Interstitial ordering on the fcc lattice, with V₁, V₃, V₄ and V₅

The infinite fcc lattice consists of the integer points (x, y, z) with x + y + z even, with metric R² = x² + y² + z². Each site has an occupation n = 0 or 1, and H = Σ V nᵢnⱼ, counting each pair once, with couplings labelled by symmetry class. The particles model guest atoms in the octahedral holes of an fcc host, ignoring any lower symmetry of the host.

class | R² | example | pairs per site
1 | 2 | (0,0,0) to (1,1,0) | 6
3 | 6 | (0,0,0) to (2,1,1) | 12
4 | 8 | (0,0,0) to (2,2,0) | 6
5 | 10 | (0,0,0) to (3,1,0) | 12

Bound the least energy per site E₀ at each filling θ from 0 to 1/2, for (V₁, V₃, V₄, V₅) = (8, 2, −1, 2), (4, −3, 2, 1), (5, 3, 2, 1), (12, 2, 2, 1), (5, 1, 1, 1), (5, 2, 1, 2) and (12, −3, 1, 2).

With spatial averages θ = ⟨n⟩ and P = ⟨nᵢnⱼ⟩, the energy per site is E = 6V₁P₁ + 12V₃P₃ + 6V₄P₄ + 12V₅P₅. An inequality that holds in every state of a small cluster can be averaged over all the cluster's symmetry images. That makes it a linear constraint on these moments in any configuration, periodic or not. Below, a, b, c, … are the values on a cluster's sites, in order, and brackets give the classes of their pairs. Coexisting domains of two structures attain the chord between their points (θ, E). Kanamori's method proves a chord to be E₀ by writing E minus the chord as a sum of nonnegative terms.

For (8, 2, −1, 2), E = 48P₁ + 24P₃ − 6P₄ + 24P₅. A search of periodic cells suggests these structures, with moments (θ, P₁, P₃, P₄, P₅):
I: the empty lattice; (0, 0, 0, 0, 0); E = 0
II: particles only at (0,0,0), with periods (2,0,0), (0,2,0), (0,0,2) (4-site cell); (1/4, 0, 0, 1/4, 0); E = −3/2
III: particles only where y ≡ 0 mod 2 (2-site cell); (1/2, 1/6, 1/6, 1/2, 1/6); E = 13

On the right triangle a (0,0,0), b (2,2,0), c (1,0,1) [ac in class 1; bc in 3; ab in 4], the integer N = a−b+c has ⟨N⟩ = θ and ⟨N²⟩ = 3θ + 2P₁ − 2P₃ − 2P₄, so N(N−1) ≥ 0 gives L₁ = θ + P₁ − P₃ − P₄ ≥ 0.
Chord I–II is exact, as E + 6θ = 6L₁ + 42P₁ + 30P₃ + 24P₅ ≥ 0.
On the tetrahedron a (0,0,0), b (3,1,0), c (3,0,1), d (0,1,1) [ad, bc in 1; ab, ac, bd, cd in 5], N = a+b+c+d has ⟨N⟩ = 4θ and ⟨N²⟩ = 4θ + 4P₁ + 8P₅, so (N−1)(N−2) ≥ 0 gives L₂ = 1 − 4θ + 2P₁ + 4P₅ ≥ 0.
On the tetrahedron a (0,−1,−1), b (2,0,0), c (1,1,0), d (1,0,1) [bc, bd, cd in 1; ab, ac, ad in 3], N = a+b+c+d has ⟨N⟩ = 4θ and ⟨N²⟩ = 4θ + 6P₁ + 6P₃, so (N−1)(N−2) ≥ 0 gives L₃ = 1 − 4θ + 3P₁ + 3P₃ ≥ 0.
Chord II–III is exact, as E − (58θ − 16) = 6L₁ + 6L₂ + 10L₃ ≥ 0.

So at chemical potential μ the ground state has θ = 1/4 for −6 < μ < 58. A linear program at fixed θ also bounds E₀, starting from the range that the one-site moment leaves each term alone (Fréchet's inequalities). The table gives its bound at the θ of II and III as larger clusters are admitted, and the worst gap there, relative to the 19/2 by which III beats a random arrangement with the same θ, which has E = 45/2.

θ | 1/4 | 1/2 | gap
each term alone (Fréchet) | −3/2 | −3 | 168%
plus L on ≤ 3 sites | −3/2 | −3 | 168%
plus L on ≤ 4 sites | −3/2 | 13 | 0

For (4, −3, 2, 1), E = 24P₁ − 36P₃ + 12P₄ + 12P₅. The candidates are:
I: θ = 0, E = 0
IV: particles only at (0,0,0), (0,3,1), (1,1,2), (1,2,3), with periods (2,0,0), (0,4,0), (0,0,4) (16-site cell); (1/4, 1/48, 5/48, 0, 1/48); E = −3
V: particles only where 2x + z ≡ 0, 1 mod 4 (4-site cell); (1/2, 1/6, 1/3, 1/6, 1/6); E = −4

On the tetrahedron a (0,1,−1), b (0,0,0), c (3,1,0), d (1,2,1) [ab in 1; ad, bd, cd in 3; ac, bc in 5], N = a+b+c−d has ⟨N⟩ = 2θ and ⟨N²⟩ = 4θ + 2P₁ − 6P₃ + 4P₅, so N(N−1) ≥ 0 gives L₄ = θ + P₁ − 3P₃ + 2P₅ ≥ 0.
On the sites of L₃, N = b+c+d−a has ⟨N⟩ = 2θ and ⟨N²⟩ = 4θ + 6P₁ − 6P₃, so N(N−1) ≥ 0 gives L₅ = θ + 3P₁ − 3P₃ ≥ 0.
Chord I–IV is exact, as E + 12θ = 6L₄ + 6L₅ + 12P₄ ≥ 0.
On the regular tetrahedron a (0,0,0), b (2,2,0), c (2,0,2), d (0,2,2) [all pairs in class 4], N = a+b+c+d has ⟨N⟩ = 4θ and ⟨N²⟩ = 4θ + 12P₄, so (N−1)(N−2) ≥ 0 gives L₆ = 1 − 4θ + 6P₄ ≥ 0.
Chord IV–V is exact, as E − (−4θ − 2) = 6L₄ + 6L₅ + 2L₆ ≥ 0.
So θ = 1/4 for −12 < μ < −4. At θ = 1/2 the linear program's bound, with Fréchet's inequalities always kept, drops from −4 to −7 without L₄, −7 without L₅ and −6 without L₆. No other single L matters there.

For (5, 3, 2, 1), E = 30P₁ + 36P₃ + 12P₄ + 12P₅. The candidates are:
I: θ = 0, E = 0
VI: particles only where 3y + 2z ≡ 0 mod 12 (12-site cell); (1/12, 0, 0, 0, 0); E = 0
VII: particles only where 3x + z ≡ 0 mod 6 (6-site cell); (1/6, 0, 0, 1/18, 1/36); E = 1
II: θ = 1/4, E = 3
VIII: particles only where z ≡ 0 mod 3 (3-site cell); (1/3, 1/9, 0, 1/9, 2/9); E = 22/3
IX: particles only where 3y + 2z ≡ 0, 2, 4, 6, 8 mod 12 (12-site cell); (5/12, 1/9, 1/9, 1/3, 1/9); E = 38/3
III: θ = 1/2, E = 19

Chord I–VI is exact, as E = 30P₁ + 36P₃ + 12P₄ + 12P₅ ≥ 0.
On a (1,0,−1), b (0,1,−1), c (1,−1,0), d (2,0,0), e (−1,1,0), f (0,2,0), g (0,−1,1), k (−1,0,1), l (2,1,1), m (1,2,1), o (0,0,2), p (1,1,2) [ab, ac, ad, be, bf, cd, cg, dl, ef, ek, fm, gk, go, ko, lm, lp, mp, op in 1; ae, af, ag, al, bc, bd, bk, bm, ck, cl, co, dg, dm, dp, eg, em, eo, fk, fl, fp, gp, kp, lo, mo in 3; ak, am, bg, bl, ce, cp, df, do, ep, fo, gl, km in 4; ao, ap, bo, bp, cf, cm, de, dk, el, fg, gm, kl in 5], N = a+b+c+d+e+f+g+k+l+m+o+p has ⟨N⟩ = 12θ and ⟨N²⟩ = 12θ + 36P₁ + 48P₃ + 24P₄ + 24P₅, so (N−1)(N−2) ≥ 0 gives L₇ = 1 − 12θ + 18P₁ + 24P₃ + 12P₄ + 12P₅ ≥ 0.
Chord VI–VII is exact, as E − (12θ − 1) = L₇ + 12P₁ + 12P₃ ≥ 0.
On the sites of L₇, N = a+b+c+d+e+f+g+k+l+m+o+p has ⟨N⟩ = 12θ and ⟨N²⟩ = 12θ + 36P₁ + 48P₃ + 24P₄ + 24P₅, so (N−2)(N−3) ≥ 0 gives L₈ = 1 − 8θ + 6P₁ + 8P₃ + 4P₄ + 4P₅ ≥ 0.
Chord VII–II is exact, as E − (24θ − 3) = 3L₈ + 12P₁ + 12P₃ ≥ 0.
On the sites of L₇, N = a+b+c+d+e+f+g+k+l+m+o+p has ⟨N⟩ = 12θ and ⟨N²⟩ = 12θ + 36P₁ + 48P₃ + 24P₄ + 24P₅, so (N−3)(N−4) ≥ 0 gives L₉ = 1 − 6θ + 3P₁ + 4P₃ + 2P₄ + 2P₅ ≥ 0.
Chord II–VIII is exact, as E − (52θ − 10) = 4L₃ + 6L₉ ≥ 0.
On the sites of L₇, N = a+b+c+d+e+f+g+k+l+m+o+p has ⟨N⟩ = 12θ and ⟨N²⟩ = 12θ + 36P₁ + 48P₃ + 24P₄ + 24P₅, so (N−4)(N−5) ≥ 0 gives L₁₀ = 5 − 24θ + 9P₁ + 12P₃ + 6P₄ + 6P₅ ≥ 0.
Chord VIII–IX is exact, as E − (64θ − 14) = 4L₃ + 2L₁₀ ≥ 0.
On the sites of L₇, N = a+b+c+d+e+f+g+k+l+m+o+p has ⟨N⟩ = 12θ and ⟨N²⟩ = 12θ + 36P₁ + 48P₃ + 24P₄ + 24P₅, so (N−5)(N−6) ≥ 0 gives L₁₁ = 5 − 20θ + 6P₁ + 8P₃ + 4P₄ + 4P₅ ≥ 0.
Chord IX–III is exact, as E − (76θ − 19) = 4L₃ + 3L₁₁ ≥ 0.
So θ = 1/12 for 0 < μ < 12, θ = 1/6 for 12 < μ < 24, θ = 1/4 for 24 < μ < 52, θ = 1/3 for 52 < μ < 64 and θ = 5/12 for 64 < μ < 76. At θ = 1/2 the linear program's bound drops from 19 to 117/7 without L₃ and 18 without L₁₁. No other single L matters there.

For (12, 2, 2, 1), E = 72P₁ + 24P₃ + 12P₄ + 12P₅. The candidates are:
I: θ = 0, E = 0
VI: θ = 1/12, E = 0
VII: θ = 1/6, E = 1
II: θ = 1/4, E = 3
X: particles only where 3x + z ≡ 0, 2 mod 6 (6-site cell); (1/3, 1/18, 1/18, 2/9, 1/12); E = 9
IX: θ = 5/12, E = 16
III: θ = 1/2, E = 24

Chord I–VI is exact, as E = 72P₁ + 24P₃ + 12P₄ + 12P₅ ≥ 0.
Chord VI–VII is exact, as E − (12θ − 1) = L₇ + 54P₁ ≥ 0.
Chord VII–II is exact, as E − (24θ − 3) = 3L₈ + 54P₁ ≥ 0.
On the regular tetrahedron a (0,0,0), b (1,1,0), c (1,0,1), d (0,1,1) [all pairs in class 1], N = a+b+c+d has ⟨N⟩ = 4θ and ⟨N²⟩ = 4θ + 12P₁, so (N−1)(N−2) ≥ 0 gives L₁₂ = 1 − 4θ + 6P₁ ≥ 0.
Chord II–X is exact, as E − (72θ − 15) = 6L₉ + 9L₁₂ ≥ 0.
Chord X–IX is exact, as E − (84θ − 19) = 2L₁₀ + 9L₁₂ ≥ 0.
Chord IX–III is exact, as E − (96θ − 24) = 3L₁₁ + 9L₁₂ ≥ 0.
So θ = 1/12 for 0 < μ < 12, θ = 1/6 for 12 < μ < 24, θ = 1/4 for 24 < μ < 72, θ = 1/3 for 72 < μ < 84 and θ = 5/12 for 84 < μ < 96. At θ = 1/2 the linear program's bound drops from 24 to 23 without L₁₁ and 39/2 without L₁₂. No other single L matters there.

For (5, 1, 1, 1), E = 30P₁ + 12P₃ + 6P₄ + 12P₅. The candidates are:
I: θ = 0, E = 0
VI: θ = 1/12, E = 0
XI: particles only where 3y + 2z ≡ 0, 4 mod 12 (12-site cell); (1/6, 0, 1/36, 1/36, 0); E = 1/2
II: θ = 1/4, E = 3/2
XII: particles only where 3y + 2z ≡ 0, 1, 5, 9 mod 12 (12-site cell); (1/3, 1/18, 5/36, 1/12, 1/18); E = 9/2
IX: θ = 5/12, E = 8
III: θ = 1/2, E = 12

Chord I–VI is exact, as E = 30P₁ + 12P₃ + 6P₄ + 12P₅ ≥ 0.
Chord VI–XI is exact, as E − (6θ − 1/2) = (1/2)L₇ + 21P₁ + 6P₅ ≥ 0.
Chord XI–II is exact, as E − (12θ − 3/2) = (3/2)L₈ + 21P₁ + 6P₅ ≥ 0.
Chord II–XII is exact, as E − (36θ − 15/2) = (3/2)L₂ + 3L₉ + 3L₁₂ ≥ 0.
Chord XII–IX is exact, as E − (42θ − 19/2) = (3/2)L₂ + L₁₀ + 3L₁₂ ≥ 0.
Chord IX–III is exact, as E − (48θ − 12) = (3/2)L₂ + (3/2)L₁₁ + 3L₁₂ ≥ 0.
So θ = 1/12 for 0 < μ < 6, θ = 1/6 for 6 < μ < 12, θ = 1/4 for 12 < μ < 36, θ = 1/3 for 36 < μ < 42 and θ = 5/12 for 42 < μ < 48. At θ = 1/2 the linear program's bound drops from 12 to 57/5 without L₂, 23/2 without L₁₁ and 11 without L₁₂. No other single L matters there.

For (5, 2, 1, 2), E = 30P₁ + 24P₃ + 6P₄ + 24P₅. The candidates are:
I: θ = 0, E = 0
VI: θ = 1/12, E = 0
XIII: particles only where 4x + z ≡ 0 mod 8 (8-site cell); (1/8, 0, 0, 1/24, 0); E = 1/4
XIV: particles only at (0,0,0), (0,2,0), (0,0,2), with periods (2,2,2), (2,−2,2), (−2,2,2) (16-site cell); (3/16, 0, 0, 1/8, 0); E = 3/4
II: θ = 1/4, E = 3/2
XV: particles only at (0,0,0), (1,1,0), (1,3,0), (1,1,2), (1,3,2), (1,2,3), (1,1,4), (1,3,4), with periods (2,0,0), (0,4,0), (0,0,6) (24-site cell); (1/3, 1/18, 1/18, 1/4, 1/18); E = 35/6
IX: θ = 5/12, E = 32/3
III: θ = 1/2, E = 16

Chord I–VI is exact, as E = 30P₁ + 24P₃ + 6P₄ + 24P₅ ≥ 0.
Chord VI–XIII is exact, as E − (6θ − 1/2) = (1/2)L₇ + 21P₁ + 12P₃ + 18P₅ ≥ 0.
Chord XIII–XIV is not proved: E − (8θ − 5/6) = (1/3)L₇ + (1/2)L₈ + 21P₁ + 12P₃ + 18P₅ ≥ 0 falls 1/12 short, at moments (1/6, 0, 0, 1/12, 0) for which no structure was found.
Chord XIV–II is exact, as E − (12θ − 3/2) = (3/2)L₈ + 21P₁ + 12P₃ + 18P₅ ≥ 0.
Chord II–XV is exact, as E − (52θ − 23/2) = (9/2)L₂ + 4L₃ + 3L₉ ≥ 0.
Chord XV–IX is exact, as E − (58θ − 27/2) = (9/2)L₂ + 4L₃ + L₁₀ ≥ 0.
Chord IX–III is exact, as E − (64θ − 16) = (9/2)L₂ + 4L₃ + (3/2)L₁₁ ≥ 0.
So θ = 1/12 for 0 < μ < 6, θ = 1/4 for 12 < μ < 52, θ = 1/3 for 52 < μ < 58 and θ = 5/12 for 58 < μ < 64. This leaves out the structures next to an unproved chord. At θ = 1/2 the linear program's bound drops from 16 to 102/7 without L₂ and 31/2 without L₁₁. No other single L matters there.

For (12, −3, 1, 2), E = 72P₁ − 36P₃ + 6P₄ + 24P₅. The candidates are:
I: θ = 0, E = 0
XVI: particles only at (0,0,0), (2,0,0), (1,2,1), (3,1,2), (3,3,2), (1,2,3), with periods (4,0,0), (0,4,0), (0,0,4) (32-site cell); (3/16, 0, 1/16, 0, 0); E = −9/4
XVII: particles only where 2x + z ≡ 0 mod 4 (4-site cell); (1/4, 0, 1/12, 1/12, 0); E = −5/2
V: θ = 1/2, E = 5

Chord I–XVI is exact, as E + 12θ = 12L₄ + 60P₁ + 6P₄ ≥ 0.
Chord XVI–XVII is exact, as E − (−4θ − 3/2) = 9L₄ + 7L₅ + (3/2)L₈ + 33P₁ ≥ 0.
On a (1,−1,0), b (2,0,0), c (−1,1,0), d (0,2,0), e (0,−1,1), f (−1,0,1), g (2,1,1), k (1,2,1), l (1,−1,2), m (2,0,2), o (−1,1,2), p (0,2,2), add these lines, whose means follow the arrows:
  −(a + b + c + d + l + m + o + p) − 4(e + f + g + k) → −24θ
  2(ae + bg + cf + dk + ef + el + fo + gk + gm + kp) + ab + cd + lm + op → 24P₁
  −2(am + bl + cp + do) → −8P₃
  2(eg + fk) + ac + bd + lo + mp → 8P₄
  4(ek + fg) + 2(ak + bf + cg + de + ep + fm + go + kl) + ad + bc + lp + mo → 28P₅
Over 2¹² states the least sum is −6, so L₁₃ = 3 − 12θ + 12P₁ − 4P₃ + 4P₄ + 14P₅ ≥ 0.
On a cluster of 18 sites, optimized weights (not listed), checked on all 2¹⁸ states, give L₁₄ = 60 − 40θ + 731P₁ − 612P₃ + 40P₄ + 222P₅ ≥ 0.
Chord XVII–V is not proved: E − (30θ − 6215/602) = (969/602)L₂ + (347/903)L₆ + (3490/903)L₁₂ + (108/301)L₁₃ + (17/301)L₁₄ ≥ 0 falls 195/602 short, at moments (401/1204, 50/903, 50/301, 50/903, 50/903) for which no structure was found.
So θ = 3/16 for −12 < μ < −4. This leaves out the structures next to an unproved chord. At θ = 1/2 the linear program's bound drops from 5 to 14/3 without L₁₂. No other single L matters there.

The searches whose results were kept took 2 s.